Smearing bounds for a quantum plasma of three species

Point charges Z fill space on a rigid background of charge density −3/(4πr_s³), with Coulomb forces, in Hartree units. We bound the ground-state energy per particle, ε, at r_s = 0.03, 0.15, 2 and 10.

Species | Fixed share | Z | Mass | Statistics
A | 0.1 | 1 | 1 | Fermi, one flavour
B | 0.8 | 2 | 2 | Bose
C | 0.1 | 4 | 8 | Fermi, four flavours

Bounds are rounded outwards (lower ones down, upper ones up) unless marked ≈ or "about", and each species' trial energy is rounded up. Gaps come from the printed numbers.

Following Lieb and Narnhofer, smear each charge over a radius R, with a share Q(y) of it within yR. By Newton's theorem that lowers the repulsion, and with the self-energies Z²α/R added the electrostatic energy is positive. Here α = (1 + ∫₀¹Q²/y² dy)/2. The background costs ZβR²/(2r_s³) more, with β = ∫₀¹y² dQ. The best R = r_s∛(Zα/β) bounds the potential energy by −cZ^(5/3)/r_s, where c = (3/2)∛(α²β).

(a) The density ∝ (1 + 3y²)(1 − y⁴) has Q = (35/48)y³ + (21/16)y⁵ − (5/16)y⁷ − (35/48)y⁹, so Q²/y² = (1225/2304)y⁴ + (245/128)y⁶ + (973/768)y⁸ − (1085/576)y¹⁰ − (465/256)y¹² + (175/384)y¹⁴ + (1225/2304)y¹⁶. Then 2α = 1 + 245/2304 + 35/128 + 973/6912 − 1085/6336 − 465/3328 + 35/1152 + 1225/39168 = 83440/65637, and β = 7/16 + 15/16 − 35/144 − 105/176 = 53/99. So ∛(α/β) = 1.059 and c ≤ 0.9004.

(b) The density ∝ y(1 + 5y²)(1 − y²)² has Q = 2y⁴ + 4y⁶ − 9y⁸ + 4y¹⁰, so Q²/y² = 4y⁶ + 16y⁸ − 20y¹⁰ − 56y¹² + 113y¹⁴ − 72y¹⁶ + 16y¹⁸. Then 2α = 1 + 4/7 + 16/9 − 20/11 − 56/13 + 113/15 − 72/17 + 16/19 = 19837952/14549535, and β = 4/3 + 3 − 36/5 + 10/3 = 7/15. So ∛(α/β) = 1.135 and c ≤ 0.9013.

(c) The density ∝ y(1 − y)² has Q = 15y⁴ − 24y⁵ + 10y⁶, so Q²/y² = 225y⁶ − 720y⁷ + 876y⁸ − 480y⁹ + 100y¹⁰. Then 2α = 1 + 225/7 − 90 + 292/3 − 48 + 100/11 = 362/231, and β = 10 − 120/7 + 15/2 = 5/14. So ∛(α/β) = 1.299 and c ≤ 0.9046.

The uniform ball has α = β = 3/5 and c = 9/10, the best of these. Here ⟨Z^(5/3)⟩ = 0.1 + 0.8 × 3.17480 + 0.1 × 10.0794 = 3.64778, which one radius for all would raise to ∛(⟨Z²⟩²⟨Z⟩) = ∛(4.9² × 2.1) = 3.69434. Ideal Fermi seas bound the kinetic energy by (0.1 × 0.230436 + 0.1 × 0.0114311)/r_s² ≈ 0.0241867/r_s². From above, fermions take the best of a Fermi sea, a polarized one and a polarized determinant of Gaussians on a bcc lattice while bosons take a Bogoliubov state or a bcc crystal of Gaussians. The species are either mixed but independent, or apart in neutral domains, and the table has each one's energy per particle.

r_s | 0.03 | 0.15 | 2 | 10
ε ≥, uniform balls of one radius | −84.0 | −21.10 | −1.657 | −0.3323
ε ≥, (a) | −82.7 | −20.83 | −1.637 | −0.3283
ε ≥, (b) | −82.8 | −20.85 | −1.638 | −0.3286
ε ≥, (c) | −83.2 | −20.93 | −1.644 | −0.3298
ε ≥, uniform balls with R ∝ ∛Z | −82.6 | −20.82 | −1.636 | −0.3281
A mixed | 249.1 (sea) | 8.85 (sea) | −0.047 (sea) | −0.0221 (crystal)
B mixed | −24.4 (Bogoliubov) | −5.97 (Bogoliubov) | −0.836 (crystal) | −0.2182 (crystal)
C mixed | −84.8 (crystal) | −26.63 (crystal) | −2.434 (crystal) | −0.5043 (crystal)
ε ≤, mixed | −3.0 | −6.55 | −0.916 | −0.2272
A apart | 1929.7 (sea) | 74.11 (sea) | 0.150 (sea) | −0.0425 (crystal)
B apart | −26.3 (Bogoliubov) | −6.49 (Bogoliubov) | −0.891 (crystal) | −0.2369 (crystal)
C apart | −97.2 (polarized) | −41.96 (crystal) | −4.139 (crystal) | −0.8694 (crystal)
ε ≤, apart | 162.3 | −1.97 | −1.111 | −0.2807
best gap/(0.9⟨Z^(5/3)⟩/r_s) | 73% | 65% | 32% | 14%

With each species in its own neutral domain, the kinetic bound becomes about 0.178853/r_s², so ε ≥ 89.2 at r_s = 0.03. That exceeds the upper bound, so there they don't separate in that way.